Relaxation rate of a birth–death process with stimulated and spontaneous emission

A count n = 0, 1, 2, … rises by one at rate b(n) = 0.5(n + 1) (stimulated and spontaneous emission) and falls by one at rate d(n) = n + 0.5 min(n, 1) (decay + service). Bound the generator's gap Δ, with no cut-off on n.

Bounds are rounded outwards (lower ones down, upper ones up), and the constant B in Hardy's inequality is rounded up. Percentages come from the printed bounds.

For any observable f, the differences f(n+1) − f(n) decay under a tridiagonal matrix whose row n is −d(n), a(n) = b(n) + d(n+1), −b(n+1). Constants drop out, so its lowest level is Δ. A positive trial vector with successive ratios v(n) gives Chen's Barta-type bound Δ ≥ inf κ(n), κ = a(n) − d(n)/v(n−1) − b(n+1)v(n).
With v = 1, κ = 0.5 for n ≥ 1, and runs 1, 0.5, 0.5, 0.5, 0.5, 0.5, …. Its least value is at n = 1, so Δ ≥ 1/2.

From π(n+1)/π(n) = b(n)/d(n+1), the equilibrium π runs 0.64, 0.21, 0.085, 0.036, 0.016, 0.0073, 0.0034, …, with median 0. Hardy's inequality gives Δ ≥ 1/(4B), where B is the largest product of a tail's probability and the resistance Σ1/(πb) between it and the median. From the unrounded π, the largest is 0.151 × 7.85 for n ≥ 2. So Δ ≥ 1/(4 × 1.19) ≥ 0.210.

To force κ ≥ x, take p(n) = b(n+1)v(n) from the pivots p(n) = a(n) − x − b(n)d(n)/p(n−1):
n | b | d | a | p at x = 0.64, rounded down | at 0.65, up
0 | 0.5 | 0 | 2 | 1.36 | 1.35
1 | 1 | 1.5 | 3.5 | 1.757 | 1.739
2 | 1.5 | 2.5 | 5 | 2.225 | 2.194
3 | 2 | 3.5 | 6.5 | 2.713 | 2.66
4 | 2.5 | 4.5 | 8 | 3.213 | 3.121
5 | 3 | 5.5 | 9.5 | 3.724 | 3.564
6 | 3.5 | 6.5 | 11 | 4.25 | 3.967
7 | 4 | 7.5 | 12.5 | 4.801 | 4.288
8 | 4.5 | 8.5 | 14 | 5.392 | 4.43
9 | 5 | 9.5 | 15.5 | 6.05 | 4.128
10 | 5.5 | 10.5 | 17 | 6.814 | 2.361
11 | 6 | 11.5 | 18.5 | 7.733 | −11.37
12 | 6.5 | 12.5 | 20 | 8.853 | –
13 | 7 | 13.5 | 21.5 | – | –
As p(12) ≥ (5/4)b(13), continue with v = 5/4. Then κ(13 + j) − 0.64 ≥ 0.075j + 0.685 ≥ 0, so Δ ≥ 0.64. The pivot −11.37 shows that a finite block has a level at or below 0.65, so Δ ≤ 0.65.

The same two tests, with x optimized:
pivots kept | tail v | Δ ≥ | Δ ≤ | width over the best upper bound | seconds
3 | 7/6 | 0.583 | 1.03 | 70% | 0.01
7 | 11/10 | 0.6346 | 0.700 | 10% | 0.01
10 | 21/20 | 0.64236 | 0.657 | 2.3% | 0.01
14 | 21/20 | 0.64293 | 0.6449 | 0.31% | 0.02
17 | 51/50 | 0.643061 | 0.64341 | 0.054% | 0.02
21 | 51/50 | 0.643062 | 0.643098 | 0.0056% | 0.02
24 | 51/50 | 0.643063 | 0.643070 | 0.0011% | 0.02

So 0.643063 ≤ Δ ≤ 0.643070, a width of 0.0011% of the upper bound. Hardy reaches 33% of that bound, and v = 1 reaches 78%. The test function n has ⟨b⟩/Var n ≈ 0.818/1.23, about 1.03 times that bound (uncertified).